The ground-state spin of Fe₁₀ as a supertetrahedron

All 10 sites are Fe³⁺ (s = 5/2). H = Σ J Sᵢ·Sⱼ over 24 bonds (model values, cm⁻¹):
J = 40 on 1–5, 1–6, 1–7, 2–5, 2–8, 2–9, 3–6, 3–8, 3–10, 4–7, 4–9, 4–10
J = 30 on 5–6, 5–7, 5–8, 5–9, 6–7, 6–8, 6–10, 7–9, 7–10, 8–9, 8–10, 9–10
Without diagonalizing, which total spin from 0 to 25 has the least energy E(S)? M is the total Sᶻ.

Bounds are rounded outwards (lower ones down, upper ones up). Differences and the percentage come from the printed bounds.

Lieb–Mattis fails on the loop 1–5–6–1, with its 3 antiferromagnetic bonds. A best collinear state turns 3, 4, 5, 7, 8 down and frustrates 1–6, 2–9, 3–8, 4–7, 5–7, 5–8, 6–10, 9–10, for an energy −5250 + 2×1750 = −1750 and |M| = 0. Others tie with it at |M| = 5.

S(A) sums the spins on the sites A, and a ⊗ b → c gives the sizes of two spins and of their sum. In a coupled state Sᵢ acts as gᵢS(A) (projection theorem), with g = 1 at first. Joining A to B adds the energy K times the product S(A)·S(B), where K = Σ J gᵢgⱼ over the bonds between them:
  Align S(1,4) to 5: g = 1/2.
  Align S(2,3) to 5: g = 1/2.
  Align S(5,10) to 5: g = 1/2.
  Align S(6,9) to 5: g = 1/2.
  S(2,3) with S₈, 5 ⊗ 5/2 → 5/2: product (8.75 − 30 − 8.75)/2 = −15, K = 2×40×(1/2) = 40, energy −600; g scales by (30 − 15)/8.75 = 12/7 and −5/7.
  S(1,4) with S₇, 5 ⊗ 5/2 → 5/2: product (8.75 − 30 − 8.75)/2 = −15, K = 2×40×(1/2) = 40, energy −600; g scales by (30 − 15)/8.75 = 12/7 and −5/7.
  S(5,10) with S(6,9), 5 ⊗ 5 → 2: product (6 − 30 − 30)/2 = −27, K = 4×30×(1/2)×(1/2) = 30, energy −810; g scales by 1/2 and 1/2.
  S(1,4,7) with S(2,3,8), 5/2 ⊗ 5/2 → 5: product (30 − 8.75 − 8.75)/2 = 6.25, K = 0, energy 0; g scales by 1/2 and 1/2.
  S(1,2,3,4,7,8) with S(5,6,9,10), 5 ⊗ 2 → 3: product (12 − 30 − 6)/2 = −12, K = 8×40×(1/4)×(3/7) + 8×30×(−5/14)×(1/4) = 90/7, energy −1080/7.
So min E ≤ −2×600 − 810 − 1080/7 = −15150/7, with S = 3. A matrix-product state certifies E(2) ≤ −2250.3. Any sector with a lower bound above that is out.

Split H − 225M into solvable pieces, whose minima add up to a lower bound. M′ is a piece's own M:
  10 S₅·S(1,2) − 45M′ is least at 5/2 ⊗ 5 → 7/2: 10×(−11.5) − 45×(7/2) = −272.5; likewise S₆·S(1,3), S₇·S(1,4), S₈·S(2,3), S₉·S(2,4) and S₁₀·S(3,4)
  15 S(1,5,6,7)² − 90M′ is least at spin 2: 15×6 − 90×2 = −90; likewise S(2,5,8,9)², S(3,6,8,10)² and S(4,7,9,10)²
Bonds in several pieces get their full J: 30 + 10 = 40 on 1–5 (and bonds equivalent by symmetry). The pieces' fields total 90 + 3×45 = 225 on 1, 2, 3, 4; 2×90 + 45 = 225 on 5…10. Subtract the squares' s(s+1) terms, 2100. The sum is −6×272.5 − 4×90 − 2100 = −4095, so at M = S, E(S) ≥ −4095 + 225S. That reaches −2250.3 at S ≈ 8.20, and excludes S ≥ 9.

A moment bound minimizes ⟨H⟩ requiring only ⟨O†O⟩ ≥ 0 for spin polynomials O of a given degree (at degree 3, scalars and vectors on connected sites), and that S² acts as S(S+1) in the moments used. Optimality adds two facts about a sector's lowest state: ⟨[H, Sᵢ·Sⱼ×Sₖ]⟩ = 0, and ⟨[O, [H, O]]⟩ ≥ 0 for O = Σ c Sᵢ·Sⱼ. Certified bounds on E(S) (costs are for S = 2), with a dash where one wasn't run:
S | multiplets | degree 1 (5 moments, <0.1 s) ≥ | degree 2 (69, <0.1 s) ≥ | + optimality (69, 0.1 s) ≥ | + degree 3 (543, 0.9 s) ≥ | trial ≤
0 | 70,146 | −2508.4 | −2316.1 | −2313.0 | −2272.3 | −2243.6
1 | 204,050 | −2508.4 | −2330.3 | −2326.2 | −2285.4 | −2247.1
2 | 319,725 | −2508.4 | −2333.0 | −2327.9 | −2287.1 | −2250.3
3 | 407,925 | −2508.4 | −2318.1 | −2313.0 | −2274.0 | −2243.6
4 | 463,155 | −2504.2 | −2277.2 | −2272.2 | −2240.5 | –
5 | 484,155 | −2473.1 | −2209.3 | – | – | –
6 | 473,670 | −2411.9 | −2115.1 | – | – | –
7 | 437,590 | −2320.5 | −1993.4 | – | – | –
8 | 383,670 | −2199.0 | – | – | – | –
The spins not listed are already excluded.

Degree 1 removes S = 8; degree 2 removes S = 5, 6 and 7; optimality removes none; degree 3 removes S = 4. E(2) is enclosed to 36.8 cm⁻¹ (1.6% of 2250.3). The bounds don't decide among S = 0 to 3. The trial energy for S = 1 is 3.2 cm⁻¹ above that for 2, and E(1) is enclosed to 38.3.

Uncertified mean ⟨Sᶻᵢ⟩ at M = S = 2 in the last relaxation (trial state in brackets): 1.33 (1.42) on {1,2,3,4}, −0.56 (−0.61) on {5…10}. Over all sites they add up to M, apart from rounding.